Rydberg blockade on a truncated octahedron, at detuning Δ = 1

Among 24 atoms, the blockaded pairs are the path 1–2–…–24, 1–6, 1–16, 2–15, 3–12, 4–11, 5–8, 7–18, 9–20, 10–21, 13–22, 14–23, 17–24, 19–24. No such pair may be doubly excited. In units of half the Rabi frequency, H = −Σ σˣᵢ − Δk on the allowed configurations, where k counts excited atoms and Δ = 1. Bound the lowest energy E₀.

Bounds, including those on Hψ/ψ, ⟨k⟩ and the cliques' levels, are rounded outwards (lower ones down, upper ones up). Widths come from the printed bounds.

Keeping the blockade only inside the cliques {1,16}, {2,3}, {4,11}, {5,8}, {6,7}, {9,10}, {12,13}, {14,15}, {17,18}, {19,20}, {21,22}, {23,24} enlarges the space, which can only lower the energy. Each clique is then a superatom whose drive grows as √size, with lowest level −(1 + √(1 + 4×2))/2 = −2, so E₀ ≥ −12×2 = −24.

Off-diagonal elements are ≤ 0, so E₀ ≥ min Hψ/ψ for any ψ > 0 (Barta). The N(k) configurations with k excitations leave at most F(k) atoms free to be excited. Take ψ = 1ᵏ. Then Hψ/ψ (last column) is lowest for an excited set that leaves the most free:
k | N | such a set | its free atoms | F | −k − k − F ≥
0 | 1 | {} | {1…24} | 24 | −24
1 | 24 | {1} | {3,4,5,7…15,17…24} | 20 | −22
2 | 240 | {1,15} | {3,4,5,7…13,17…24} | 18 | −22
3 | 1304 | {1,3,5} | {7,9,10,11,13,14,15,17…24} | 15 | −21
4 | 4218 | {1,3,5,7} | {9,10,11,13,14,15,17,19…24} | 13 | −21
5 | 8400 | {1,3,5,7,11} | {9,13,14,15,17,19…24} | 11 | −21
6 | 10,356 | {1,3,5,7,9,11} | {13,14,15,17,19,21,22,23,24} | 9 | −21
7 | 7824 | {1,3,5,7,9,11,15} | {13,17,19,21,22,23,24} | 7 | −21
8 | 3555 | {1,3,5,7,9,11,17,19} | {13,14,15,21,22,23} | 6 | −22
9 | 960 | {1,3,5,7,9,11,13,15,21} | {17,19,23,24} | 4 | −22
10 | 168 | {1,3,5,7,9,11,13,15,17,19} | {21,23} | 2 | −22
11 | 24 | {1,3,5,7,9,11,13,15,17,19,21} | {23} | 1 | −23
12 | 2 | {1,3,5,7,9,11,13,15,17,19,21,23} | {} | 0 | −24
So this ψ gives E₀ ≥ −24.00. From above, ψ = 1.1ᵏ weights the rows by N×1.21ᵏ ≈ 1, 29.0, 351, 2310, 9042, 21,787, 32,502, 29,712, 16,335, 5338, 1130, 195, 19.7. The unrounded weights give ⟨k⟩ ≥ 6.300, so E₀ ≤ −(1 + 2/1.1)⟨k⟩ ≤ −17.75.

Now let ψ be any function of k. Barta gives E₀ ≥ −21.52 if every ratio r(k) = ψ(k+1)/ψ(k) has F(k)r(k) ≤ 21.52 − k − k/r(k−1). Rounding each down:
  r(0) = 21.52/24 → 0.896
  r(1) = (21.52 − 1 − 1/0.896)/20 → 0.97
  r(2) = (21.52 − 2 − 2/0.97)/18 → 0.969
  r(3) = (21.52 − 3 − 3/0.969)/15 → 1.028
  r(4) = (21.52 − 4 − 4/1.028)/13 → 1.048
  r(5) = (21.52 − 5 − 5/1.048)/11 → 1.068
  r(6) = (21.52 − 6 − 6/1.068)/9 → 1.1
  r(7) = (21.52 − 7 − 7/1.1)/7 → 1.165
  r(8) = (21.52 − 8 − 8/1.165)/6 → 1.108
  r(9) = (21.52 − 9 − 9/1.108)/4 → 1.099
  r(10) = (21.52 − 10 − 10/1.099)/2 → 1.21
  r(11) = (21.52 − 11 − 11/1.21)/1 → 1.429
and finally 21.52 − 12 − 12/1.429 ≈ 1.1 ≥ 0. This is a tridiagonal eigenproblem with squared off-diagonals (k+1)F(k) = 24, 40, 54, 60, 65, 66, 63, 56, 54, 40, 22, 12. Rayleigh's upper bound replaces F(k) by its mean (k+1)N(k+1)/N(k), giving 24, 2²×240/24 ≈ 40.0, 3²×1304/240 ≈ 48.9, 4²×4218/1304 ≈ 51.8, 5²×8400/4218 ≈ 49.8, 6²×10356/8400 ≈ 44.4, 7²×7824/10356 ≈ 37.0, 8²×3555/7824 ≈ 29.1, 9²×960/3555 ≈ 21.9, 10²×168/960 ≈ 17.5, 11²×24/168 ≈ 17.3, 12²×2/24 ≈ 12.0.

Barta's and Rayleigh's bounds, each optimized separately, with parameters counted after symmetry and widths relative to the 7.4967 that driving provably gains below −12:
  ψ(k), from the two tridiagonal eigenvalues (12 parameters): [−21.5135, −17.9954], 47%
  × a factor per free atom (13 parameters, 0.4 s): [−19.9656, −19.0931], 12%
  × second-neighbour pair factors (15 parameters, 0.3 s): [−19.7982, −19.1386], 8.8%
  eigenvector (all 37,076 configurations): [−19.4968, −19.4967]

Eigenvectors also give E₀ ≥ −17.4723 at Δ = 0.75 and −21.694 at 1.25. By concavity in Δ, the ground state's ⟨k⟩ lies between 4(19.4967 − 17.4723) = 8.0976 and 4(21.694 − 19.4967) = 8.7892.